Free energy of the spin-½ Heisenberg antiferromagnet on the honeycomb lattice with third neighbours at T = 4

The infinite honeycomb lattice with third neighbours has sites A and B in each cell (x,y). The bonds are A–B, A–B(−1,0), A–B(0,−1), A–B(−1,−1), A–B(−1,1), A–B(1,−1) and their translates, where a bare letter means cell 0. Each site has Pauli matrices σ = (X, Y, Z), and H is the sum of σᵢ·σⱼ over bonds. Bound f = −T ln tr e^(−H/T) per site.

Bounds are rounded outwards (lower ones down, upper ones up). Gaps and their scale Δ come from the printed numbers, and Δ is rounded up.

Cover the lattice with copies of a tile of N sites. The product of their Gibbs states gives Nf ≤ −T ln tr e^(−H_tile/T) + ⟨cut bonds⟩ (Gibbs–Bogoliubov). For a lower bound, put bonds related by H's symmetries in one class, and divide each coupling in the tile by the share of its class that the tiles keep. H is then the mean of that tiling's symmetric images, and as f is concave in H, Nf is at least the scaled tile's free energy.

The tile 1 = A, 2 = B has these levels.
total spin 0: −3
total spin 1: 1
The trace is e^(3/4) + 3e^(−1/4) ≈ 4.4534, and the cut bonds average zero, so f ≤ −2.9873. It lacks a class of bond, and so gives no lower bound.

The tile 1 = B(−1,0), 2 = A, 3 = B(−1,1), 4 = A(0,1), repeated by (1,0) and (0,2), has these levels.
total spin 0: −8, 0
total spin 1: −4, 0 (×2)
total spin 2: 4
The trace is e^(2) + 3e^(1) + 7 + 5e^(−1) ≈ 24.383, so f ≤ −3.1938. Scaling 1–2, 2–3, 1–4, 3–4 by 3 makes the trace e^(6) + 3e^(3) + 7 + 5e^(−3) ≈ 470.93, so f ≥ −6.1548.

The tile 1 = B(0,−1), 2 = A(1,−1), 3 = B(1,−1), 4 = A, 5 = B, 6 = A(1,0), repeated by (3,0) and (1,1), has these levels.
total spin 0: −15, −3 (×4)
total spin 1: −11, −5 (×4), 1 (×4)
total spin 2: −3, 3 (×4)
total spin 3: 9
The trace is e^(15/4) + 3e^(11/4) + 12e^(5/4) + 9e^(3/4) + 12e^(−1/4) + 20e^(−3/4) + 7e^(−9/4) ≈ 169.92, so f ≤ −3.4235. Scaling 1–2, 2–3, 1–4, 4–5, 3–6, 5–6 by 3/2 and 3–4, 2–5, 1–6 by 3 makes the trace e^(7.954) + 3e^(5.69) + 6e^(3.28) + e^(2.55) + 6e^(9/4) + … ≈ 4006, so f ≥ −5.5304.

These are the bounds from the most compact tiles found, with times that leave out that search.
N | bonds kept | f ≥ | f ≤ | time
2 | 1 of 6 | – | −2.9873 | <0.01 s
4 | 4 of 12 | −6.1548 | −3.1938 | 0.01 s
6 | 9 of 18 | −5.5304 | −3.4235 | 0.02 s
10 | 17 of 30 | −5.0659 | −3.4961 | 0.2 s
12 | 21 of 36 | −4.9047 | −3.5065 | 2 s

Now order the sites by y, then x, then letter. Give each a shield, a few earlier sites, and let h be its bonds to earlier sites. By strong subadditivity, f is at least the mean over sites of ⟨h⟩ − T[S(site and shield) − S(shield)]. Each term alone is at least −T ln λmax(R), where R is e^(−h/T) traced over the site.
A has the earlier neighbours B(−1,0), B(1,−1), B(0,−1), B(−1,−1), and R has eigenvalues 2.000 (×2), 2.621 (×9), 4.027 (×5). Its shield then grows by A(1,−1), B(−2,0).
B has the earlier neighbours A, A(1,−1), and R has eigenvalues 2.000, 2.621 (×3). Its shield then grows by B(−1,0), B(2,−1), B(1,−1), B(0,−1).
So −2 ln(4.027 × 2.621) gives f ≥ −4.72. The Markov entropy decomposition instead minimizes that mean over density matrices that agree wherever their images under H's symmetries overlap, with shields grown to k sites. Its gap to the best tiling's f ≤ −3.5065 is given relative to Δ = 1.50, the most that the best lower bound lets f lie below −T ln 2.
k | unknown averages | f ≥ | gap/Δ | time
2 | 23 | −4.7039 | 80% | 0.3 s
3 | 28 | −4.4762 | 65% | 0.2 s
4 | 46 | −4.4205 | 61% | 0.3 s
5 | 175 | −4.3303 | 55% | 2 s
6 | 636 | −4.2676 | 51% | 13 s

These are some uncertified averages in the density matrices that attain those bounds, with a dash where none of them holds the sites.
average | k = 2 | k = 3 | k = 6
⟨XX⟩ on A, B | −0.396 | −0.385 | −0.336
⟨XX⟩ on A, B(−1,−1) | −0.396 | −0.389 | −0.358
⟨ZZ⟩ on B(−1,0), B(1,−1) | 0.333 | 0.319 | 0.210
⟨ZZ⟩ on B(−1,0), B(0,−1) | 0.333 | 0.282 | 0.214
⟨ZZ⟩ on B(1,−1), B(−1,−1) | 0.333 | 0.320 | 0.323
⟨ZZ⟩ on A(1,−1), B(−1,0) | – | −0.509 | −0.219

With translations as the only lattice symmetry, k = 5 gives −4.3612. For comparison, the high-temperature series −T ln 2 − (9/2)T⁻¹ − 3T⁻² + (9/4)T⁻³ is no bound. It is set beside the bounds on f here.
T | k = 5 ≥ | tiles ≤ | series
16 | −11.417 | −11.261 | −11.383
8 | −6.245 | −5.898 | −6.150
4 | −4.331 | −3.506 | −4.050
2 | −4.164 | −2.737 | −4.105
1 | −4.304 | −2.601 | −5.943